Twelve s and d bosons between the U(5), O(6) and SU(3) limits: the lowest L = 0 level

In the interacting boson model of a nucleus, twelve bosons occupy one s and five d states. With n_d the number of d bosons, d̃_m = (−1)^m d_(−m) and T_k = [d† × d̃] coupled to rank k,
H = −Q·Q − T₄·T₄, Q = d†s + s†d̃ − 0.4 (√7/2) T₂,
in units of the quadrupole strength. Bound E, the lowest energy with angular momentum L = 0.

After allowing for any numerical error, bounds are rounded outwards (lower ones down, upper ones up), and gaps come from the printed numbers. In the pair matrices, diagonal elements are rounded down, and the others away from zero.

Q = 0.6 Q′ + 0.4 Q″ mixes generators of O(6) and SU(3), so Q·Q = 0.6 Q′·Q′ + 0.4 Q″·Q″ − 0.42 T₂·T₂. In the labels σ of O(6) and τ of O(5), Q′·Q′ = σ(σ + 4) − τ(τ + 3), while Q″·Q″ = C/2 − 3L(L + 1)/8 with the SU(3) Casimir C = λ² + μ² + λμ + 3λ + 3μ, and T₂·T₂ = [4n_d(n_d + 5) − 4τ(τ + 3) + L(L + 1)]/14. Also T₄·T₄ = 18n_d(n_d + 5)/35 − [3τ(τ + 3) + L(L + 1)]/14. So at L = 0, H = f − 0.6 σ(σ + 4) − 0.2 C, with f = −(69/35) n_d − (69/175) n_d² + (243/350) τ(τ + 3), and E is at least the sum of the parts' minima. This L allows τ = 0, 3, 6, 9, 12 with n_d = τ, τ + 2, …, and f is least at n_d = 12, τ = 0. With σ ≤ 12 and C ≤ 24·27 (at λ = 24, μ = 0), E ≥ −14076/175 − 115.2 − 129.6 ≥ −325.24. The first two parts both conserve τ, and together are tridiagonal in n_d, since σ(σ + 4) = 12·16 − P†P with P = d̃·d̃ − s². At τ = 0 the diagonal is (−36, −60.72, −13824/175, −15894/175, −16836/175, −666/7, −15336/175) and the off-diagonal −0.6·(√1320, √2520, √3024, √2640, √1560, √360), with no eigenvalue below −141.53. Next, τ = 3 has none below −132.98, τ = 6 none below −116.68 and τ = 9 none below −94.35, nor does the remaining τ. So E ≥ −141.53 − 129.6 ≥ −271.13.

H is also a sum over 66 pairs, once one-body terms are shared among 11 partners. On the pair states (s², d²) of spin 0, (sd, d²) of spin 2 and d² of spin 4, the pair Hamiltonian, rounded so that its lowest eigenvalues can only fall, is [−0.9091, −4.4722; −4.4722, −4.72], [−2.7346, 1.4967; 1.4967, −1.4686] and −0.7486, with lowest eigenvalues ≥ −7.6758, −3.7267 and −0.7486. So E ≥ 66·(−7.6758) ≥ −506.61. Fixing ⟨L·L⟩ = 0 gives −320.55. That optimum is no state, since its unrounded moments give ⟨|d†s − s†d̃|²⟩ ≈ −162 and ⟨T₃·T₃⟩ ≈ −38.

Squares of one-body operators can't be negative, so they can be subtracted from H first, as can any multiple of L·L, which vanishes in this sector. The best choice, rounded, is O₁†·O₁ + 0.58 T₃·T₃ + 0.336 L·L, with O₁ = −0.36 d†s + 0.47 s†d̃ + 0.06 (√7/2) T₂. The pair matrices become [−1.027, −3.7155; −3.7155, 0.3679], [−3.4217, 1.4844; 1.4844, −0.9334] and −4.1117, with lowest eigenvalues ≥ −4.11, −4.1144 and −4.1117. So E ≥ 66·(−4.1144) ≥ −271.56. Unrounded, the bound is −271.43. Reoptimized, it falls to −276.83 without the squares of rank 2 and −274.19 without T₃·T₃, while any other one kind can be left out to these digits.

The lowest L = 0 states of the three symmetry limits, and diagonalization (358 states), give upper bounds. The relaxations' moments are uncertified.
source | bound on E | ⟨n_d⟩ | ⟨n_d²⟩ | ⟨Q·Q⟩ | ⟨T₄·T₄⟩
U(5) vibrator | ≤ −59.99 | 0 | 0 | 60.00 | 0
O(6) γ-soft rotor | ≤ −224.43 | 5.08 | 29.19 | 196.37 | 28.07
SU(3) rotor | ≤ −263.52 | 7.65 | 61.46 | 215.36 | 48.16
diagonalization | ≤ −264.93 | 7.26 | 55.92 | 219.79 | 45.15
with squares (50 ms) | ≥ −271.43 | 7.27 | 58.37 | 222.73 | 48.70
pairs and L·L (30 ms) | ≥ −320.55 | 7.58 | 90.95 | 238.04 | 82.50
So −271.13 ≤ E ≤ −264.93, with the lower bound from the tridiagonal matrices. Relative to the quadrupole energy 219.79, the gaps are 27% for the separate Casimirs, 2.8% for the tridiagonal bound, 25% for pairs with ⟨L·L⟩ fixed and 3.0% with squares.

Two lower bounds and the upper bound, for even L up to 8:
L | tridiagonal | with squares | E ≤
0 | −271.13 | −271.43 | −264.93
2 | −267.70 | −269.41 | −262.33
4 | −261.32 | −264.68 | −256.31
6 | −252.02 | −257.20 | −247.02
8 | −239.84 | −246.87 | −234.63
E(2) − E(0) lies between −2.77 and 8.80, so these bounds don't order the two.